Exactly solvable pieces for the SU(6) Heisenberg model on the frustrated bilayer kagome lattice, J = (1, 1, 1)

SU(6) spins, each with six colours, sit on the infinite frustrated bilayer kagome lattice. Its 2D cell has six sites (A1 to A6), and A3(−1,1) is A3 shifted by (−1,1) cells. Each cell's 27 bonds form three symmetry classes:
class 1, J₁ = 1: A1–A3, A1–A3(−1,1), A1–A5, A1–A5(0,1), A2–A4, A2–A4(1,−1), A2–A6, A2–A6(1,0), A3–A5, A3–A5(1,0), A4–A6, A4–A6(0,1) (in a layer, making separate nets)
class 2, J₂ = 1: A1–A4, A2–A3, A5–A6 (rungs, making dimers)
class 3, J₃ = 1: A1–A2, A1–A2(−1,1), A1–A6, A1–A6(0,1), A2–A5, A2–A5(1,0), A3–A4, A3–A4(1,−1), A3–A6, A3–A6(1,0), A4–A5, A4–A5(0,1) (diagonals between the layers, making a connected net)
H = Σ J Pᵢⱼ counts each bond once, and Pᵢⱼ swaps two sites' colours. Bound the ground-state energy per site, e.

Decimal bounds are rounded outwards (lower ones down, upper ones up). Gaps and percentages come from the printed numbers.

Let pₖ be the mean of ⟨P⟩ over class k. The classes have 2, 1/2 and 2 bonds per site, so e = 2p₁ + (1/2)p₂ + 2p₃. An operator inequality on a small piece, averaged over its symmetry copies, constrains p₁, p₂ and p₃ in any state. Minimizing e under such constraints gives a lower bound. A piece's sites are numbered as listed. The sum C of all swaps within a set equals Σ (column − row) over the boxes of its Young diagram, which has at most six rows, and subsets' diagrams combine by the Littlewood–Richardson rule. Diagrams are given by row lengths, in the order of the C terms.

Single bonds allow −1 ≤ p₁, p₂, p₃ ≤ 1, so e ≥ −9/2, with the optimum p = (−1, −1, −1).

Stars.
(a) On the nine-arm star {A1, A2, A3, A4, A5, A6, A5(0,1), A6(0,1), A2(−1,1), A3(−1,1)}, P₁₂+P₁₃+P₁₄+P₁₅+P₁₆+P₁₇+P₁₈+P₁₉+P₁,₁₀ = C(1…10) − C(2…10) has minimum −5, at [2⁴,1,1] [2⁴,1] (C = −17, −12), [3,2,2,1³] [3,2,2,1,1] (C = −13, −8), [3,3,1⁴] [3,3,1³] (C = −11, −6) and others, and next −4. Its bonds 1–3, 1–5, 1–7, 1–10 (class 1), 1–4 (class 2) and 1–2, 1–6, 1–8, 1–9 (class 3) give 4p₁ + p₂ + 4p₃ ≥ −5, which the last optimum's −9 violates.
By (a), e = (1/2)(4p₁ + p₂ + 4p₃) ≥ −5/2, now at p = (−1/4, 0, −1).

Simplices gain nothing, as p = (−1/4, 0, −1) still satisfies all 6 inequalities kept for these pieces, which aren't listed here.

Complete multipartite pieces.
(b) On the complete bipartite graph of 2 + 8 sites {A1, A4, A2, A3, A5, A6, A5(0,1), A6(0,1), A2(−1,1), A3(−1,1)}, the sum of the 16 swaps = C(1…10) − C(3…10) − C(1,2) has minimum −8, at [2⁴,1,1] [2⁴] [1,1] (C = −17, −8, −1), [3,2,2,1³] [3,2,2,1] [1,1] (C = −13, −4, −1), [3,3,1⁴] [3,3,1,1] [1,1] (C = −11, −2, −1) and others, and next −7. Its eight class-1 and eight class-3 bonds give 8p₁ + 8p₃ ≥ −8, which the last optimum's −10 violates.
They gain nothing, as p = (0, −1, −1) has the same energy and satisfies the earlier ones and all 13 inequalities kept for these pieces. The others aren't listed here.

Pieces with weighted inner bonds gain nothing, as p = (−1/3, −1, −2/3) has the same energy and satisfies the earlier ones and all 340 inequalities kept for these pieces, which aren't listed here.

Trial states give upper bounds.
A group of n sites, antisymmetrized in n colours, has P = −1 inside. Between groups of n and m sites with s colours in common, ⟨P⟩ = s/(nm).
Colour {A1, A3, A5} with 1,2,3, {A2, A5(1,0), A6(1,0), A1(1,−1), A4(1,−1)} with 1,3,4,5,6, {A4, A5(0,1), A6(0,1), A2(−1,1), A3(−1,1)} with 2,3,4,5,6 and {A6, A1(0,−1), A2(−1,0), A3(−1,0), A4(0,−1)} with 1,2,4,5,6, and repeat by (1,1) and (1,−2). Then p₁ = (15 × (−1) + 6 × 2/15 + 15 × 4/25)/36 = −59/180, p₂ = (6 × (−1) + 3 × 2/15)/9 = −28/45 and p₃ = (12 × (−1) + 12 × 2/15 + 12 × 4/25)/36 = −53/225, so e ≤ −647/450 < −1.4377.
Colour {A1, A2, A3, A4, A5, A6} with 1,2,3,4,5,6, and repeat in every cell. Then p₁ = (6 × (−1) + 6 × 1/6)/12 = −5/12, p₂ = −1 and p₃ = (6 × (−1) + 6 × 1/6)/12 = −5/12, so e ≤ −13/6 < −2.1666.
Random colours have e = 3/4, and the second state gains 35/12 on that.

Each row keeps the pieces above it, except in the last column. Gaps run from the exact fractions above to the −13/6 of the second state, relative to that gain.
pieces added | inequalities kept for these pieces (the strongest for each left side) | e ≥ | gap | e ≥ from these and single bonds
single bonds | 6 | −4.5000 | 80% | −4.5000
stars | 19 | −2.5000 | 11% | −2.5000
simplices | 6 | −2.5000 | 11% | −4.5000
complete multipartite pieces | 13 | −2.5000 | 11% | −2.5000
pieces with weighted inner bonds | 340 | −2.5000 | 11% | −4.5000
The last column also rests on:
  for complete multipartite pieces, e = (1/2)p₂ + (1/4)(8p₁ + 8p₃) ≥ −1/2 − 2 = −5/2
Of the inequalities kept in all rows together, 376 aren't printed above, as no bound in the table needs them.

So −2.5000 ≤ e ≤ −2.1666. With e ≤ −13/6, the inequalities above force p₁ ≤ 0.167; p₂ ≤ −0.333; p₃ ≤ 0.167. Separable pairs have p₂ ≥ 0, so there are entangled bonds in class 2.

With unweighted pieces alone, the bound depends on the number of colours as follows:
colours | inequalities that decide | e ≥
2 | 3p₁ ≥ 0 (triangle); p₁ + 2p₃ ≥ 0 (triangle); 4p₁ + 2p₂ + 4p₃ ≥ 2 (5-site simplex) | 1/2
3 | 4p₁ + p₂ + 4p₃ ≥ −2 (nine-arm star) | −1
4 | 4p₁ + p₂ + 4p₃ ≥ −3 (nine-arm star) | −3/2
5 | 4p₁ + p₂ + 4p₃ ≥ −4 (nine-arm star) | −2
6 | 4p₁ + p₂ + 4p₃ ≥ −5 (nine-arm star) | −5/2
8 | 4p₁ + p₂ + 4p₃ ≥ −7 (nine-arm star) | −7/2